Two coupled potential curves

(a) A particle on the line with two internal states has H = −d²/dx² + [[V₁, C], [C, V₂]] (ħ²/2m = 1), with V₁ = 4x², V₂ = 4x² + 1 and C = x/2. Enclose its lowest energy E₀.
(b) As in (a), with C = x.
(c) As in (a), with C = 2x.

Bounds are rounded outwards (lower ones down, upper ones up). Gaps and percentages come from the rounded numbers as printed.

(a) Each channel obeys −d²/dx² ≥ W′ − W² with a W of its own. So with Uᵢ = Vᵢ + Wᵢ′ − Wᵢ², H ≥ E if U₁ > E and (U₁ − E)(U₂ − E) ≥ C² everywhere.

Take W₁ = W₂ = 23x/12, and E = 19/10. Then
  U₁ − E = 47x²/144 + 1/60
  U₂ − E = 47x²/144 + 61/60
  (U₁ − E)(U₂ − E) − C² = 2209x⁴/20736 + 377x²/4320 + 61/3600
so E₀ ≥ 19/10 = 1.9.

Upper bound. Put exp(−a(x − bᵢ)²/2) in channel i, with overlap exp(−a(b₁ − b₂)²/4). For a = 2, b₁ = 0 and b₂ = 1, the channels' energies are 1 + 1 = 2 and 1 + 1 + 5 = 7, and their coupling is e^(−1/2)/4. So E₀ ≤ 9/2 − √((5/2)² + 1/(16e)) < 1.996.

So 1.900 ≤ E₀ ≤ 1.996, a gap of 4.8% of the height above the lower adiabatic curve's minimum (1.99). Numerically (uncertified) E₀ ≈ 1.9875. On the same scale the lower bound misses it by 4.4%, and the upper by 0.43%.

(b) Take W₁ = W₂ = 7x/4, and E = 17/10. Then
  U₁ − E = 15x²/16 + 1/20
  U₂ − E = 15x²/16 + 21/20
  (U₁ − E)(U₂ − E) − C² = 225x⁴/256 + x²/32 + 21/400
so E₀ ≥ 17/10 = 1.7.

For a = 2, b₁ = 0 and b₂ = 1, the channels' energies are 1 + 1 = 2 and 1 + 1 + 5 = 7, and their coupling is e^(−1/2)/2. So E₀ ≤ 9/2 − √((5/2)² + 1/(4e)) < 1.982.

So 1.700 ≤ E₀ ≤ 1.982, a gap of 14% of the height above the lower adiabatic curve's minimum (1.95). Numerically (uncertified) E₀ ≈ 1.9499. On the same scale the lower bound misses it by 13%, and the upper by 1.6%.

(c) Take W₁ = W₂ = 3x/2, and E = 5/4. Then
  U₁ − E = 7x²/4 + 1/4
  U₂ − E = 7x²/4 + 5/4
  (U₁ − E)(U₂ − E) − C² = 49x⁴/16 − 11x²/8 + 5/16 = (49/16)(x² − 11/49)² + 31/196
so E₀ ≥ 5/4 = 1.25.

For a = 2, b₁ = 0 and b₂ = 1, the channels' energies are 1 + 1 = 2 and 1 + 1 + 5 = 7, and their coupling is e^(−1/2). So E₀ ≤ 9/2 − √((5/2)² + 1/e) < 1.93.

So 1.25 ≤ E₀ ≤ 1.93, a gap of 38% of the height above the lower adiabatic curve's minimum (1.80). Numerically (uncertified) E₀ ≈ 1.798. On the same scale the lower bound misses it by 30%, and the upper by 7.3%.